Choosing moments to bound the energy of a 2×7 ladder in the Hubbard model

The 14 sites have one orbital each, and the 19 bonds are 1–2–…–7, 8–9–…–14, 1–8, 2–9, 3–10, 4–11, 5–12, 6–13 and 7–14. The Hamiltonian is H = −t Σ hᵢⱼ + U Σ nᵢ↑nᵢ↓, where hᵢⱼ = Σσ (c†ᵢσ cⱼσ + h.c.) hops along a bond. Here t = 1 and U = 4, so energies are in units of t.

E₀ is the lowest energy of this finite lattice model with 14 electrons. Which of 10 families of constraints raise a lower bound on it most cheaply?

Bounds are rounded outwards (lower ones down, upper ones up), and in the table of candidates, shares between 1.5% and 2% are rounded down. Unless stated otherwise, gaps and percentages come from the printed numbers.

The one-electron levels are ±2.848, ±2.414, ±1.765, ±1, ±0.848, ±0.414 and ±0.235, so 14 free electrons close a shell below a gap of 0.470, at a total of −19.05. With the interaction, the best determinant found, which breaks spin symmetry with |n↑ − n↓| up to 0.81, gives E₀ ≤ −8.090, and a matrix-product state of bond dimension 200 gives E₀ ≤ −9.256. Their difference, 1.166, serves as the correlation energy.

A ground state makes the matrix ⟨A†B⟩ positive semidefinite for A, B in any list of operators, and has ⟨A†(Σnᵢ − 14)⟩ = 0, so the least ⟨H⟩ under these conditions is a lower bound. The first list has 1, cᵢσ, nᵢ, nᵢ↑nᵢ↓, cᵢ↑cᵢ↓, the spins Sᵢ and their adjoints. Averaging over spin rotations, particle–hole conjugation and the four permutations of the sites that preserve H leaves 132 unknown moments, and the bound is −19.048, which up to rounding is no better than dropping the interaction. No state has the optimal moments found. They make site 3 empty, single and double with probabilities p₀ = 0.000, p₁ = 1.000 and p₂ = 0.000, for which Cauchy–Schwarz limits √(⟨h₂₃⟩² + ⟨h₃₄⟩² + ⟨h₃,₁₀⟩²) to √(8p₁)(√p₀ + √p₂) = 0.00, yet they have √(1.360² + 0.924² + 0.646²) = 1.77.

At site 2 the equations of motion are
  [c₂↑, H] = −c₁↑ − c₃↑ − c₉↑ + 4n₂↓c₂↑,
  [n₂↓c₂↑, H] = 4n₂↓c₂↑ − (n₂↓c₁↑ − S⁻₂c₁↓ + c†₁↓c₂↑c₂↓) − (n₂↓c₃↑ − S⁻₂c₃↓ + c†₃↓c₂↑c₂↓) − (n₂↓c₉↑ − S⁻₂c₉↓ + c†₉↓c₂↑c₂↓).
They suggest some of these 10 candidates, each taken together with adjoints, spin-rotated images and i ↔ j:
- Hubbard operators: nᵢ↓cᵢ↑ on the 14 sites
- bond hops: c†ᵢσ cⱼσ′ on the 19 bonds
- spin-dressed electrons: Sᶻᵢcⱼ↑ + S⁻ᵢcⱼ↓ on the 19 bonds
- charge-dressed electrons: nᵢcⱼ↑ on the 19 bonds
- pair-dressed holes: c†ⱼ↓cᵢ↑cᵢ↓ on the 19 bonds
- spin twists: Sᵢ×Sⱼ on the 19 bonds
- distant spin dressings: Sᶻᵢcₖ↑ + S⁻ᵢcₖ↓ on the 22 pairs i, k two bonds apart
- distant pair dressings: c†ₖ↓cᵢ↑cᵢ↓ on the 22 pairs i, k two bonds apart
- two-site density matrices: ρ ⪰ 0 on the 19 bonds
- stationarity conditions: ⟨[H, A†B]⟩ = 0, true of any eigenstate, for A and B of the form cᵢ↑ or nᵢ↓cᵢ↑

Each round tries every candidate left. The table gives the share of the remaining gap that it closes, and in brackets the moments that it adds. Of those that close at least 2% and a third of the round's largest share, the best per added moment is kept. A row ends when its family is kept. We stop after six rounds. Figures for sets whose bounds aren't printed use unrounded values.

candidate | round 1 | round 2 | round 3 | round 4 | round 5 | round 6
Hubbard operators | 82% (37)
bond hops | 55% (258) | 0% (258) | 6% (249) | 1% (232) | 1% (223) | 1% (214)
spin-dressed electrons | 0% (149) | 52% (199)
charge-dressed electrons | 51% (149) | 9% (199) | 2% (336) | 4% (483)
pair-dressed holes | 36% (134) | 3% (191) | 1% (345) | 1.6% (492) | 9% (620)
spin twists | 0% (54) | 0% (54) | 11% (54) | 1% (54) | 1% (54) | 1% (54)
distant spin dressings | 0% (186) | 35% (252) | 35% (427)
distant pair dressings | 0% (200) | 4% (266) | 3% (444) | 4% (686) | 9% (833) | 14% (866)
two-site density matrices | 25% (7) | 0% (0) | 0% (0) | 0% (0) | 0% (0) | 0% (0)
stationarity conditions | 0% (43) | 0% (33) | 1% (33) | 0.1% (33) | 0.1% (33) | 1.7% (0)

round | added | moments | largest block | seconds for the kept set | E₀ ≥ | gap/correlation energy
1 | Hubbard operators | 169 | 8 | 0.06 | −10.991 | 149%
2 | spin-dressed electrons | 368 | 18 | 0.2 | −10.083 | 71%
3 | distant spin dressings | 795 | 29 | 0.8 | −9.791 | 46%
4 | charge-dressed electrons | 1278 | 39 | 1.6 | −9.769 | 44%
5 | pair-dressed holes | 1898 | 49 | 3.3 | −9.725 | 40%
6 | distant pair dressings | 2764 | 60 | 8.5 | −9.661 | 35%

The spin-dressed electrons work together with the Hubbard operators: they raise the bound by under 0.001 in round 1, but by 0.908 in round 2. Once the Hubbard operators are in, the gain from bond hops falls from 5.367 to under 0.001. Leaving one family out of the final set multiplies its gap by 4.4 (Hubbard operators), 2.2 (spin-dressed electrons), 1.63 (distant spin dressings), 1.14 (charge-dressed electrons), 1.16 (pair-dressed holes) and 1.16 (distant pair dressings).

Here are some uncertified moments of the optima found, beside the symmetry-averaged trial state's. Spin correlations are left out where the energy needn't fix them yet.

moment | round 1 | round 2 | round 6 | trial state
⟨n₁↑n₁↓⟩ | 0.077 | 0.084 | 0.086 | 0.090
⟨n₂↑n₂↓⟩ | 0.088 | 0.099 | 0.103 | 0.105
⟨n₃↑n₃↓⟩ | 0.093 | 0.104 | 0.110 | 0.112
⟨n₄↑n₄↓⟩ | 0.090 | 0.102 | 0.108 | 0.110
⟨h₁₂⟩ | 0.887 | 0.841 | 0.852 | 0.821
⟨h₁₈⟩ | 0.979 | 0.969 | 0.912 | 0.959
⟨h₂₃⟩ | 0.895 | 0.938 | 0.934 | 0.936
⟨h₂₉⟩ | 0.619 | 0.559 | 0.528 | 0.506
⟨h₃₄⟩ | 0.857 | 0.837 | 0.850 | 0.792
⟨S₁·S₂⟩ | – | −0.349 | −0.319 | −0.286
⟨S₁·S₈⟩ | – | −0.425 | −0.362 | −0.373
⟨S₂·S₃⟩ | – | −0.361 | −0.306 | −0.310
⟨S₂·S₉⟩ | – | −0.257 | −0.182 | −0.182

The mean occupations per one-electron orbital, each rounded on its own, are:

level | round 1 | round 2 | round 6 | trial state
−2.848 | 1.944 | 1.895 | 1.887 | 1.888
−2.414 | 1.924 | 1.878 | 1.867 | 1.863
−1.765 | 1.870 | 1.840 | 1.828 | 1.807
−1.000 | 1.707 | 1.722 | 1.710 | 1.675
−0.848 | 1.647 | 1.692 | 1.711 | 1.649
−0.414 | 1.383 | 1.484 | 1.474 | 1.453
−0.235 | 1.228 | 1.354 | 1.278 | 1.288
0.235 | 0.772 | 0.646 | 0.722 | 0.712
0.414 | 0.617 | 0.516 | 0.526 | 0.547
0.848 | 0.353 | 0.308 | 0.289 | 0.351
1.000 | 0.293 | 0.278 | 0.290 | 0.325
1.765 | 0.130 | 0.160 | 0.172 | 0.193
2.414 | 0.076 | 0.122 | 0.133 | 0.137
2.848 | 0.056 | 0.105 | 0.113 | 0.112

With the multipliers checked in interval arithmetic, the families kept give −9.661 ≤ E₀ ≤ −9.256. For other values of U, here is the bracket with the first list and Hubbard operators, and the share of it that one more family closes.

U | −8 | −2 | 1 | 2 | 8 | 16
E₀ ≤ | −61.581 | −27.071 | −15.787 | −13.071 | −5.581 | −3.021
E₀ ≥ | −63.495 | −27.991 | −16.121 | −13.991 | −7.495 | −4.390
bond hops | 0% | 0% | 0% | 0% | 0% | 0%
spin-dressed electrons | 9% | 11% | 41% | 49% | 56% | 58%
charge-dressed electrons | 16% | 12% | 7% | 7% | 12% | 15%
pair-dressed holes | 12% | 6% | 4% | 3% | 3% | 2%
spin twists | 0% | 0% | 0% | 0% | 0% | 0%
distant spin dressings | 5% | 23% | 41% | 38% | 30% | 19%
distant pair dressings | 8% | 14% | 13% | 8% | 1% | 0.2%
two-site density matrices | 0% | 0% | 0% | 0% | 0% | 0%
stationarity conditions | 0% | 0% | 0% | 0% | 0% | 0%